Grand potential of free fermions on a three-dimensional net with coordination 5 at T = 1/4

The infinite net has sites A, B, C and D in each cell (r₁,r₂,r₃). The bonds are A–B, A–C(1,0,0), A–D, A–D(0,0,−1), A–D(0,1,−1), B–C, B–C(0,1,0), B–C(0,0,−1), B–D(−1,1,0), C–D and their translates, where a bare letter means cell 0. Spinless fermions hop with the one-particle matrix h, whose elements are −1 on every bond, with site energies 1 on A, D and −1 on B, C measured from the chemical potential. With Boltzmann's constant 1, bound W = −T ln 2 − Ω, where Ω is the grand potential per site.

Bounds are rounded outwards (lower ones down, upper ones up), and the gaps between them come from the printed numbers.

Over h's eigenvalues ε, Ω = ⟨ε⟩/2 − T⟨ln 2cosh(ε/2T)⟩. So W is the mean of g(x) = (1/4) ln cosh(2√x) over the spectrum of x = h². As a sum of T ln(1 + x/ν²) over Matsubara frequencies ν, g has derivatives of alternating sign. The largest absolute row sum of h is 6, so x ≤ 36.

Summing the squares in a row of hᵏ gives the diagonal of h²ᵏ.
At A and D, h²: 6×1² = 6; h⁴: 6² + 6×2² + 14×1² = 74; h⁶: 14² + 13² + 3×12² + 11² + 3×4² + 11×3² + 13×2² + 29×1² = 1146.
At B and C, h²: 6×1² = 6; h⁴: 6² + 6×2² + 14×1² = 74; h⁶: 3×13² + 2×12² + 11² + 2×4² + 15×3² + 11×2² + 25×1² = 1152; h⁸: 74² + 34² + 2×33² + 3×32² + 2×27² + 2×25² + 24² + 3×23² + 2×21² + 2×20² + 19² + 18² + 6×8² + 10×6² + 6×5² + 13×4² + 14×3² + 30×2² + 18×1² = 20486.

For k = 0, 1, …, the moments mₖ = ⟨xᵏ⟩ begin 1, 6, 74, 1149, 20370, 394741, 8138231, 175416415. The means of (36 − x)xᵏ begin 30, 142, 1515, 20994, 338579, 6072445.

A Gauss, Radau or Lobatto rule replaces the spectrum by a few weighted nodes with the same moments up to order K, fixing none, one or both ends of x's range as nodes. The others are the roots of a polynomial that is orthogonal under the weight which vanishes at those ends. The rule integrates a Hermite interpolant of g, whose remainder has one sign, so rules with a node at 0 give lower bounds and the others upper bounds.
K = 1: Lobatto gives (5/6) g(0) + (1/6) g(36), so W ≥ 0.471.
   Gauss gives g(6), so W ≤ 1.052.
K = 2: Radau gives (19/37) g(0) + (18/37) g(37/3), so W ≥ 0.769.
   Radau gives (450/469) g(71/15) + (19/469) g(36) ≈ 0.878 + 0.115, so W ≤ 0.993.
K = 3: Lobatto gives 0.46362 g(0) + 0.52543 g(1515/142) + 0.010950 g(36) ≈ 0 + 0.767 + 0.031, so W ≥ 0.798.
   Gauss, from the roots of 38x² − 705x + 1418, gives 0.7347 g(2.295) + 0.2653 g(16.26) ≈ 0.430 + 0.489, so W ≤ 0.919.
K = 4: Radau, from the roots of 1418x² − 37194x + 187179, gives 0.3683 g(0) + 0.49640 g(6.7904) + 0.13525 g(19.439) ≈ 0 + 0.5608 + 0.2747, so W ≥ 0.835.
   Radau, from the roots of 25286x² − 414690x + 685923, gives 0.6800 g(1.866) + 0.3163 g(14.53) + 0.003721 g(36) ≈ 0.347 + 0.548 + 0.011, so W ≤ 0.906.
K = 5: Lobatto, from the roots of 685923x² − 16272308x + 72199149, gives 0.3441 g(0) + 0.4793 g(5.909) + 0.1753 g(17.81) + 0.001271 g(36) ≈ 0 + 0.4995 + 0.3395 + 0.0036, so W ≥ 0.842.
   Gauss, from the roots of 68947x³ − 2268590x² + 17637531x − 17169629, gives 0.5575 g(1.133) + 0.3669 g(10.18) + 0.07562 g(21.59) ≈ 0.202 + 0.522 + 0.163, so W ≤ 0.887.

Gaps are relative to the last row's midpoint, W ≈ 0.872, and some odd K are skipped.
K | W ≥ | W ≤ | gap/W
6 | 0.855 | 0.883 | 3.2%
7 | 0.859 | 0.878 | 2.2%
8 | 0.865 | 0.877 | 1.4%
10 | 0.8695 | 0.8744 | 0.56%
12 | 0.8706 | 0.8731 | 0.29%
14 | 0.8712 | 0.8724 | 0.14%
These rules and 14 exact moments took 0.6 s. The high-temperature series begins 3 − 74/3 + 6128/15 − 26384/3 ≈ −8408, with growing terms. At K = 8, knowing only x ≤ 72 gives W ≤ 0.878, and having no ceiling W ≤ 0.878, which multiply the gap by 1.1 and 1.1.

Now reverse the hopping's sign on the A–B bonds.
At A and D, h²: 6×1² = 6; h⁴: 6² + 4×2² + 14×1² = 66; h⁶: 3×12² + 2×11² + 8² + 4² + 8×3² + 10×2² + 32×1² = 898.
At B and C, h²: 6×1² = 6; h⁴: 6² + 4×2² + 14×1² = 66; h⁶: 13² + 12² + 3×11² + 8² + 4² + 9×3² + 7×2² + 31×1² = 896.
The moments become 1, 6, 66, 897, 13594, 220581, …, first differing at m₂. With the same K for both models, it takes K = 6 to prove that this lowers Ω, by W ≥ 0.899 against the old bound, W ≤ 0.883.